Local-energy lower bounds in the S sector of charges −3, −1, +3 with masses 6, 1, 2

Particles 1, 2 and 3 have charges −3, −1, +3 and masses 6, 1, 2, and move in continuous space. With ħ = 1,
H = p₁²/12 + p₂²/2 + p₃²/4 − 9/r₁ − 3/r₂ + 3/r₁₂,
where r₁ and r₂ are measured from particle 3 and p₃ = −p₁ − p₂.
The S sector has L = 0 and even parity. Its continuum starts at E∞ = −60.75, the 1s energy of the pair (1, 3), whose reduced mass is 1.5. Bound the bottom E₁ of its spectrum from below without knowing any higher level, with gaps relative to |E∞|.

Bounds are rounded outwards (lower ones down, upper ones up). Gaps come from the printed numbers, as does the final percentage, which is rounded up.

Barta's inequality. Take φ = exp(−S), which needn't be normalizable. Writing ψ = φf gives ⟨H⟩ = ∫ |φ|² Σᵢ|∇ᵢf|²/(2mᵢ) + ⟨Hφ/φ⟩, so E₁ is at least the infimum of the local energy Hφ/φ = V + Σᵢ(ΔᵢS − |∇ᵢS|²)/(2mᵢ). The poles of the potential V cancel if S's slope in each distance is exactly that pair's reduced mass times its attraction, here 1.5 × 9, (2/3) × 3 and −(6/7) × 3. That gives S₀ = 13.5r₁ + 2r₂ − (18/7)r₁₂ and, with θᵢ the angle at particle i,
Hφ/φ = −1893/28 + (81/14) cos θ₁ + (36/7) cos θ₂ − 13.5 cos θ₃.
This is least on a straight line, since a stationary triangle would need all three cosines' coefficients to share a strict sign. With particle 1, 2 or 3 in the middle it is −81.75, −2253/28 or −1209/28, so E₁ ≥ −81.75. Dropping the repulsion and p₃² gives −247.5, which is worse. From above, 111 Hylleraas terms reach only −60.749723, so the bound is E₁ ≤ E∞ ≤ −60.750000.

Cubic corrections. Take S = S₀ + P/(ℓ² + r₁² + r₂²) with ℓ = 0.2, where the cubic P leaves those slopes unchanged wherever two particles meet. Hφ/φ is concave in P, so the best P solves a convex problem. Its terms were dropped one at a time, always the one least missed on a sample of triangles. The table admits them in the reverse order, and gives the best bound so far:
term added | E₁ ≥ | gap/|E∞|
r₁₂² | −81.75 | 0.35
r₂(r₁² − r₁₂²) | −80.6 | 0.33
r₁³ | −71.1 | 0.17
[r₁r₂(r₁ + r₂ − r₁₂) + r₁₂(r₁² + r₂²)/2] | −70.2 | 0.16
r₂³ | −69.56 | 0.15
r₁(r₂² − r₁₂²) | −68.5 | 0.13
r₁₂³ | −64.35 | 0.059
r₁² | −63.89 | 0.052
r₂² | −62.87 | 0.035
r₁₂(r₁² − r₂²) | −62.63 | 0.031
With all the terms, ℓ = 0.08 gives −64.39, ℓ = 0.4 gives −62.99 and ℓ = 1 gives −67.34.

Certificates. Clearing denominators turns Hφ/φ − E into a polynomial of degree 11, and its Bernstein coefficients are checked to be nonnegative on boxes of size and shape that cover all triangles, however large. With P's coefficients rounded, which can cost a little,
P = 0.36r₁₂² − 2.1r₁³ − 0.84r₂(r₁² − r₁₂²) proves E₁ ≥ −71.1;
P = 0.212r₁₂² − 4.42r₁³ − 1.77r₂³ − 1.56r₁₂³ − 2.5r₁(r₂² − r₁₂²) − 3.03r₂(r₁² − r₁₂²) + 3.62[r₁r₂(r₁ + r₂ − r₁₂) + r₁₂(r₁² + r₂²)/2] proves E₁ ≥ −64.42;
P = 0.696r₁² + 0.251r₂² + 0.118r₁₂² − 5r₁³ − 1.35r₂³ − 1.01r₁₂³ − 1.95r₁(r₂² − r₁₂²) − 2.52r₂(r₁² − r₁₂²) + 2.66[r₁r₂(r₁ + r₂ − r₁₂) + r₁₂(r₁² + r₂²)/2] proves E₁ ≥ −62.92. On a few triangles, the local energy of S₀ compares as follows with that for the last P, whose three parts use the unrounded slopes:
r₁, r₂, r₁₂ | Hφ/φ for S₀ | S's three slopes | V | terms linear in S | quadratic term | Hφ/φ
0.07, 0.14, 0.07 | −81.8 | 13.8, 2.00, −1.38 | −107.14 | 129.56 | −82.23 | −59.81
0.07, 0.14, 0.14 | −65.0 | 13.8, 2.31, −0.755 | −128.57 | 145.12 | −70.28 | −53.73
0.07, 0.14, 0.21 | −43.2 | 14.1, 2.88, −0.588 | −135.7 | 159.0 | −49.2 | −25.9
0.07, 0.35, 0.42 | −43.2 | 13.6, 1.07, 0.561 | −130.000 | 131.376 | −57.643 | −56.267
0.14, 0.07, 0.07 | −80.5 | 12.1, 2.34, −1.47 | −64.286 | 81.359 | −69.028 | −51.955
0.14, 0.7, 0.7 | −63.3 | 13.2, 0.131, 0.975 | −64.3 | 62.3 | −58.9 | −60.9
0.28, 0.35, 0.07 | −81.8 | 11.1, 1.96, −1.71 | 2.1 | 8.0 | −56.7 | −46.6
0.35, 0.14, 0.28 | −72.6 | 8.69, 2.96, −0.00718 | −36.4 | 49.9 | −40.1 | −26.6

What holds the cubic bound down at ℓ = 0.2. The dual optimum (uncertified) is a distribution over the triangles where Hφ/φ is least. Each row merges nearby triangles and shows the heaviest:
weight | r₁, r₂, r₁₂
58% | 0.117, 0.376, 0.426
21% | infinitely large, as 1.00 : 0.98 : 0.02 (flat)
13% | 0.019, 0.339, 0.320 (flat)
4% | 0.103, 0.103, ≈ 0 (flat)
2% | 0.128, ≈ 0, 0.128 (flat)
2% | ≈ 0, 0.385, 0.385 (flat)
< 1% | all others

Higher degrees. Take S = S₀ + P/(ℓ² + r₁² + r₂²)ⁿ, with P of degree 2n + 1 and ℓ from a coarse scan:
n | coefficients | ℓ | E₁ ≥ | gap/|E∞| | seconds
1 | 10 | 0.2 | −62.63 | 0.031 | 1
2 | 40 | 0.3 | −60.750609 | 1.0e-5 | 10
At n = 2 the search stopped at its tolerance, 1e-5 of the energy.
So −60.750609 ≤ E₁ ≤ −60.750000. That doesn't decide whether particle 2 binds, but any binding is under 0.0011% of |E∞|.